The low levels of He₂H₆⁹⁺ as a piece of the square lattice

Nuclei 1–8, of charges 2, 1, 1, 1, 1, 1, 1, 2, are fixed in the xy plane at (0,0), (0,1), (1,1), (2,1), (2,2), (3,2), (4,2) and (4,3), in units of 0.5. An electron in ℝ³, at distances r₁, …, r₈ from them, has H = −½Δ − 2/r₁ − 1/r₂ − … − 1/r₇ − 2/r₈ in atomic units. Which levels lie below −4.205, and in what order?

Bounds are rounded outwards (lower ones down, upper ones up). Gaps come from the printed bounds.

The point group C₂h makes the sites within {1,8}, {2,7}, {3,6} and {4,5} equivalent. Its 4 symmetry sectors are named here by a function that belongs to each, about the centroid, (s) being the invariant one. The second level of (s) is called 2(s). One s orbital on each of the 8 sites spans 4×(s) and 4×(x), and the 24 p orbitals span 8×(s), 8×(x), 4×(z) and 4×(xz).

The table gives the distances Rᵢⱼ and, from their unrounded values, the potential of the other charges Zⱼ and ⟨H⟩ (rounded up) in each nucleus's own 1s orbital.
site | to 1 | to 2 | to 3 | to 4 | to 5 | to 6 | to 7 | to 8 | Σ Zⱼ/Rᵢⱼ | 1s energy
1 | 0 | 0.5 | 0.707 | 1.12 | 1.41 | 1.80 | 2.24 | 2.5 | 6.82 | −8.02
2 | 0.5 | 0 | 0.5 | 1 | 1.12 | 1.58 | 2.06 | 2.24 | 9.91 | −6.49
3 | 0.707 | 0.5 | 0 | 0.5 | 0.707 | 1.12 | 1.58 | 1.80 | 10.9 | −7.05
4 | 1.12 | 1 | 0.5 | 0 | 0.5 | 0.707 | 1.12 | 1.41 | 10.5 | −7.13

By Birman–Schwinger, the levels below −(2.9)²/2 are as many as the eigenvalues above 2.9 of Σ ZᵢPᵢₙ/n, where Zᵢ is site i's charge and Pᵢₙ projects on its shell n of Sturmians (hydrogen orbitals with exponent 2.9) in the inner product of −½Δ + 4.205. Past shell N, replacing 1/n by 0 can only lower that count, and by 1/(N+1) only raise it. The larger count is finite once 10/(N+1) < 2.9, from N = 3 on. Interval arithmetic gives these numbers of levels in each sector, and of states in all:
N | (s) | (x) | (z) | (xz) | states | time
2 | ≥1 | ≥1 | ≥0 | ≥0 | ≥2 | 30 ms
3 | 2–7 | 2–7 | 1–2 | 0–2 | 5–18 | 70 ms
4 | 2–5 | 2–5 | 1 | 0–1 | 5–12 | 90 ms
6 | 4 | 3 | 1 | 1 | 9 | 0.2 s
So exactly 9 states, not counting spin, lie below −4.205.

Moving the exponent from 2.9 until a count changes encloses each level E.
level | N=4 (0.5 s) | N=6 (0.7 s) | N=10 (5.2 s) | functions | last gap/(−E)
1(s) | [−10.5, −9.3] | [−10.25, −10.03] | [−10.201, −10.172] | 880 | 0.3%
2(s) | [−8.21, −5.58] | [−7.63, −6.84] | [−7.46, −7.33] | 880 | 2%
3(s) | [−5.54, −4.00] | [−5.13, −4.73] | [−5.035, −4.983] | 880 | 1%
4(s) | [−4.96, −3.68] | [−4.76, −4.53] | [−4.702, −4.670] | 880 | 0.7%
1(x) | [−9.67, −7.57] | [−9.21, −8.67] | [−9.097, −9.020] | 880 | 0.9%
2(x) | [−6.42, −5.52] | [−6.22, −6.06] | [−6.184, −6.164] | 880 | 0.3%
3(x) | [−6.06, −3.14] | [−5.37, −4.49] | [−5.16, −5.01] | 880 | 3%
1(z) | [−6.04, −5.35] | [−5.933, −5.833] | [−5.9164, −5.9083] | 660 | 0.1%
1(xz) | [−5.08, −3.53] | [−4.80, −4.53] | [−4.748, −4.723] | 660 | 0.5%
Of 27 pairs of levels in different sectors, these columns order 13, 22 and 26. N = 10 proves 1(s) < 1(x) < 2(s) < 2(x) < 1(z) < (3(x), 3(s), overlapping) < 1(xz) < 4(s).

The counts are also what Lehmann's method needs. If (H−λ)(H+4.205) is negative on the span of m independent trial functions of a sector, the top m of its counted levels lie above λ. With Ritz's upper bounds, even-tempered s, p, d and f Gaussians of that symmetry give
1(s) in [−10.192051, −10.192025], 2(s) in [−7.420390, −7.420333], 3(s) in [−5.02105, −5.02093] and 4(s) in [−4.69354, −4.69336] (428 functions, 109 s);
1(x) in [−9.073671, −9.073627], 2(x) in [−6.178653, −6.178612] and 3(x) in [−5.11117, −5.11103] (428 functions, 118 s).
Taking the better of each pair of bounds, 1(s) < 1(x) < 2(s) < 2(x) < 1(z) < 3(x) < 3(s) < 1(xz) < 4(s).

The first excitation, to 1(x), costs between 1.11 and 1.12.

With all lengths times 0.5, N = 10 gives 1(s) in [−16.491, −16.473], 1(x) in [−12.737, −12.688], 2(s) in [−8.053, −7.994], 2(x) in [−8.4802, −8.4726], 1(z) in [−8.2481, −8.2435], 3(x) in [−5.335, −5.301], 3(s) in [−6.254, −6.213], 1(xz) in [−5.518, −5.506] and 4(s) in [−5.664, −5.646]. So on the way 2(s) crosses 2(x), 2(s) crosses 1(z), 3(x) crosses 3(s), 3(x) crosses 1(xz), 3(x) crosses 4(s) and 1(xz) crosses 4(s).